Contact forces on a line: energy bounds for AABBC with masses 4 : 1 : 2

Particles on a continuous line, at zero total momentum, have H = Σpᵢ²/2mᵢ − Σgᵢⱼ δ(xᵢ − xⱼ), with ħ = 1, masses m_A = 4, m_B = 1 and m_C = 2, and couplings g_AA = 1, g_AB = 3, g_AC = 1, g_BB = −1 and g_BC = −1. Like particles are bosons. Bound the bottom E of the spectrum of AABBC, and test its stability.

Bounds given as decimals are rounded outwards (lower ones down, upper ones up), and decimal values of ε down. Percentages come from the printed numbers.

Pairs. If the kinetic energy is shared out as Σaᵢⱼpᵢⱼ², with pᵢⱼ conjugate to xᵢ − xⱼ, each attractive pair contributes at least −g²/4a. With μ the reduced mass, the naive a = 1/(8μ) drops the pairs' overall motion, and Hall and Post's a = (mᵢ + mⱼ)/(2μΣm) does not. Their optimized version also mixes spectators' momenta into each pᵢⱼ (particles are numbered alphabetically). Percentages are gaps to the best upper bound, relative to its size.
The attractive pairs AA, AB and AC get a = (1/16, 5/32, 3/32) and E ≥ −4 + 4 × (−72/5) + 2 × (−8/3) = −1004/15 (230%), or a = (1/6, 25/96, 3/16) and E ≥ −3/2 + 4 × (−216/25) + 2 × (−4/3) ≥ −38.73 (91%). With p₁₂ = (p₁ − p₂)/2, p₁₃ = (p₁ − p₃)/2 + (127/638)p₂ + (193/638)p₄ + (177/638)p₅ and p₁₅ = (p₁ − p₅)/2 + (35/102)p₂ + (235/612)(p₃ + p₄), the shares can be a = (0.10058, 0.38812, 0.17901), rounded down, and E ≥ −28.47 (40%).

Orderings. Cut space into the orderings of the particles, and split each contact's g into shares y and y′ for the two orderings that meet there. In one ordering, give the particles numbers u that step up by y from left to right. Completing the squares |∂ᵢΨ + 2mᵢuᵢΨ|², with Σmu shifted to 0, absorbs those shares and leaves the energy ε = −2[Σmu² − (Σmu)²/Σm], so E ≥ min ε. One choice is y = g/2. Another is Barta's, 2mᵢuᵢ = −∂ᵢ ln ψ for ψ = exp(−Σκᵢⱼ|xᵢ − xⱼ|) with κ = μg, and then ε is ψ's local energy. Mirror images are counted together.
Here κ = 2 (AA), 12/5 (AB), 4/3 (AC), −1/2 (BB) and −2/3 (BC).
ordering | ε for y = g/2 | 2mu from ψ | its ε
AABBC | −73/8 | −122/15, −62/15, 179/30, 149/30, 4/3 | −2459/60
AABCB | −31/3 | −122/15, −62/15, 179/30, 8/3, 109/30 | −439/12
AACBB | −25/8 | −122/15, −62/15, 4, 139/30, 109/30 | −31.74
ABABC | −205/3 | −122/15, 7/6, 2/3, 149/30, 4/3 | −1307/60
ABACB | −1235/24 | −122/15, 7/6, 2/3, 8/3, 109/30 | −1043/60
ABBAC | −851/24 | −122/15, 7/6, 1/6, 82/15, 4/3 | −13.15
ABBCA | −49/8 | −122/15, 7/6, 1/6, −4/3, 122/15 | −17.68
ABCAB | −443/24 | −122/15, 7/6, 0, 10/3, 109/30 | −16.94
ABCBA | −17 | −122/15, 7/6, 0, −7/6, 122/15 | −17.90
ACABB | −347/24 | −122/15, 4/3, −22/15, 139/30, 109/30 | −1579/60
ACBAB | −61/3 | −122/15, 4/3, −1/6, 10/3, 109/30 | −1003/60
BAABC | −443/24 | −109/30, −10/3, 2/3, 149/30, 4/3 | −20.83
BAACB | −19/2 | −109/30, −10/3, 2/3, 8/3, 109/30 | −16.43
BABAC | −419/6 | −109/30, −10/3, 1/6, 82/15, 4/3 | −731/60
BACAB | −20 | −109/30, −10/3, 0, 10/3, 109/30 | −15.98
BBAAC | −97/8 | −109/30, −139/30, 22/15, 82/15, 4/3 | −1307/60
Halving is limited by BABAC, where u = (0, 3/2, 3, 9/2, 5) and E ≥ −2[149 − 37²/12] = −419/6 (244%). Barta's choice is limited by AABBC, and gives E ≥ −2459/60 (102%).

Best shares. Maximizing min ε, with y + y′ ≥ g at each contact, is a convex problem, whose solution is rounded here. The last column compares its multipliers with the orderings' probabilities in the best one-term trial state, each rounded so that they add up to 1.
ordering | y | ε | probability
AABBC | 0.5, 2.47, −0.5, −1.62 | −20.82 | 0.130 / 0.090
AABCB | 0.5, 2.61, −1.73, 0.62 | −20.73 | 0.020 / 0.018
AACBB | 0.5, 1.4, 0.73, −0.5 | −20.77 | 0.015 / 0.011
ABABC | 1.06, 0.53, 1.64, −1.99 | −20.76 | 0.120 / 0.119
ABACB | 1.05, 0.39, 0.56, 0.99 | −20.94 | 0.019 / 0.023
ABBAC | 1.37, −0.5, 1.36, −0.7 | −20.72 | 0.060 / 0.081
ABBCA | 1.64, −0.5, −0.67, 1.7 | −20.91 | 0.009 / 0.008
ABCAB | 1.24, −0.05, 0.44, 1.55 | −20.65 | 0.016 / 0.016
ABCBA | 1.45, −0.33, −0.33, 1.45 | −20.51 | 0.004 / 0.004
ACABB | 1.36, −0.4, 2.02, −0.5 | −20.76 | 0.023 / 0.014
ACBAB | 1.62, −0.95, 0.98, 1.36 | −20.84 | 0.020 / 0.016
BAABC | 1.94, 0.5, 1.99, −2.06 | −20.73 | 0.236 / 0.235
BAACB | 1.95, 0.5, 0.61, 1.06 | −20.67 | 0.038 / 0.046
BABAC | 1.63, 0.56, 1.01, −0.62 | −20.85 | 0.128 / 0.161
BACAB | 1.76, 0.39, 0.39, 1.76 | −20.93 | 0.017 / 0.016
BBAAC | −0.5, 2.44, 0.5, −0.36 | −20.78 | 0.145 / 0.142
So E ≥ −20.94, and with six decimals in y, E ≥ −20.78 (2.4%, 0.1 s).

Upper bounds. The state exp(−Σ c × gap between neighbours) is continuous if each rate c depends only on the two groups that the gap separates, and an ordering then has weight Π1/c, as does its mirror image.
Barta's ψ has c = 122/15 (A|ABBC), 109/30 (B|AABC), 4/3 (C|AABB), 184/15 (AA|BBC), 209/30 (AB|ABC), 34/5 (AC|ABB), 124/15 (BB|AAC) and 63/10 (BC|AAB), and the weighted mean of its unrounded ε gives E ≤ −19.58. Rates (7.9, 4, 0.79, 9.9, 7.5, 7.6, 8.5, 5.2) give −20.08, and a sum of six such terms gives −20.30 (9.5 s).

Result. The same method bounds the fragments, whose energies are the break-up thresholds. For the whole cluster, −20.78 ≤ E ≤ −20.30. The thresholds obey E(AABB) ≥ −20.51, E(AABC) ≥ −12.40, E(AAB) + E(BC) ≥ −11.32 and E(ABC) + E(AB) ≥ −7.34, and the rest are no lower than the last, so stability is not proved.